Gap of a valence-bond solid of spin 4

An infinite chain repeats the sites A, B, of spins 4, 4. H = Σhᵢ has P(6) + P(7) + P(8) on AB and P(4) + P(5) + P(6) + P(7) + P(8) on BA, where P(J) projects two neighbours on total spin J. Bound the bulk gap Δ.

All bounds are rounded outwards (lower ones down, upper ones up). The factor after “at least” comes from the printed bounds, and is rounded down.

The ground state Ω has n = 3, 5 spin-½ singlets on AB, BA, which caps J at 5, 3, and is unique by the AKLT argument. With x = Sᵢ·Sᵢ₊₁:
AB, BA: J = 0, 1, 2, 3, 4, 5, 6, 7, 8 has x = −20, −19, −17, −14, −10, −5, 1, 8, 16

Upper bounds. The single mode ΣuᵢSᵢᶻΩ is orthogonal to Ω. Sᵢᶻ raises a bond's total spin J by at most 1, so the bond costs K|uᵢ − uᵢ₊₁|², with K the product of the top J's probability, the mean squared matrix element and the first penalty. Correlations are ⟨SᵢᶻSⱼᶻ⟩ = (Sᵢ+1)(Sⱼ+1)/3 times −n/(n+2) for each bond between.
bond | J: probability | squared element | K | −n/(n+2)
AB | 0: 2/27, 1: 25/126, 2: 1375/5292, 3: 275/1134, 4: 143/882, 5: 143/2268 | 5 → 6: 45/22 | 65/504 | −3/5
BA | 0: 1/6, 1: 3/8, 2: 55/168, 3: 11/84 | 3 → 4: 65/21 | 715/1764 | −5/7
For uᵢ = (−1)ⁱ a cell has energy 1885/882 and squared norm 230/3, so Δ ≤ 377/13524. Optimizing a plane wave that alters Ω's matrix-product tensors on 1, 2 sites (38, 330 parameters, 0.7 s) gives Δ ≤ 0.0247, 0.0120 at a phase per cell of 0. On 1 site, waves with Sᶻ = 0, 1, 2 give 0.0247, 0.0247, 0.0503.

On three sites the penalized spins of the two bonds overlap by 6j symbols. The lowest sectors of h₁ + h₂ with several states in which both bonds can be penalized:
sites | total spin | bond spins | overlaps | least nonzero level
ABA | 2 | 6 × 4,5,6 | [[3√10/22,√110/66,1/33]] | (E − 1)²(33E² − 66E + 26) = 0, E = (33 − √231)/33
ABA | 3 | 6,7 × 4,5,6,7 | [[5√7/22,5√143/156,17/132,√78/429], [5√546/429,5√66/429,√78/429,1/429]] | (E − 1)²(143748E⁴ − 574992E³ + 774939E² − 399894E + 56602) = 0, E = 0.2226
ABA | 4 | 6,7,8 × 4,5,6,7,8 | [[103√13/858,241√143/5148,601/1980,38√195/6435,4√221/6435], [56√15/429,2√165/99,38√195/6435,1/66,√255/12870], [14√17/429,4√187/1287,4√221/6435,√255/12870,1/12870]] | (E − 1)²(6534E³ − 14949E² + 8850E − 442)(6534E³ − 24255E² + 27462E − 9734) = 0, E = 0.05492
ABA | 5 | 6,7,8 × 4,5,6,7,8 | [[−√13/143,7√1001/429,82/165,√6630/390,√3094/1430], [√510/39,√39270/429,√6630/390,47/858,√105/1430], [3√238/143,√374/143,√3094/1430,√105/1430,1/1430]] | 0.006145
ABA | 6 | 6,7,8 × 4,5,6,7,8 | [[−3√442/143,√4862/429,19/33,9√39/143,√247/143], [5√102/143,5√1122/286,9√39/143,41/286,√57/286], [3√646/143,√7106/286,√247/143,√57/286,1/286]] | (E − 1)²(E − 2)(4719E² − 9438E + 1258)(4719E² − 9438E + 4658) = 0, E = 0.1436
ABA | 7 | 6,7,8 × 4,5,6,7,8 | [[−√2210/143,−√715/78,25/66,4√3705/429,2√2717/429], [−√1938/286,8√627/429,4√3705/429,85/286,5√165/858], [√35530/286,2√95/39,2√2717/429,5√165/858,1/78]] | (E − 1)²(E − 2)²(121E² − 242E + 102) = 0, E = (11 − √19)/11
BAB has the same least levels as ABA.
Over all sectors, listed or not, the nonzero levels are at least 0.0061 on ABA and BAB. As H² ≥ Σ(hᵢ + hᵢ₊₁)² − Σhᵢ², and h² is at most its largest weight times h, H² ≥ γH holds with γ, set by AB, equal to 0.0061 + 0.0061 − 1, which is not positive.

Lower bounds. Let εₘ be the least nonzero level of m consecutive terms with open ends. Terms more than 1 apart commute, so their products are ≥ 0, and ‖h‖ ≤ 1. Squaring the block and adding its translates, as Knabe did, then gives Δ ≥ (mεₘ − 1)/(m − 1), which no length below makes positive. More flexibly, a semidefinite program makes Σᵢⱼhᵢhⱼ/(m − |i − j|) − γΣhᵢ/m + Y⊗1 − 1⊗Y ≥ 0 on the block, where Y acts on the excited states of m − 1 terms, within each total spin. Over all translates Y cancels and only distant products are missing, so H² ≥ γH and Δ ≥ γ.
m | largest matrix | εₘ ≥ | its total spin and sites | unknowns in Y | γ | seconds
2 | 9 | 0.00614 | 5, ABA | 8 | fails (≈ −0.99) | 0.1
3 | 54 | 0.00542 | 2, ABAB | 382 | fails (≈ −0.15) | 1
4 | 400 | 0.00786 | 5, ABABA | – | not run | 2

So Δ ≤ 0.0120, and none of these lower bounds is positive. The bound from the best explicit u above is too high by a factor of at least 2.3.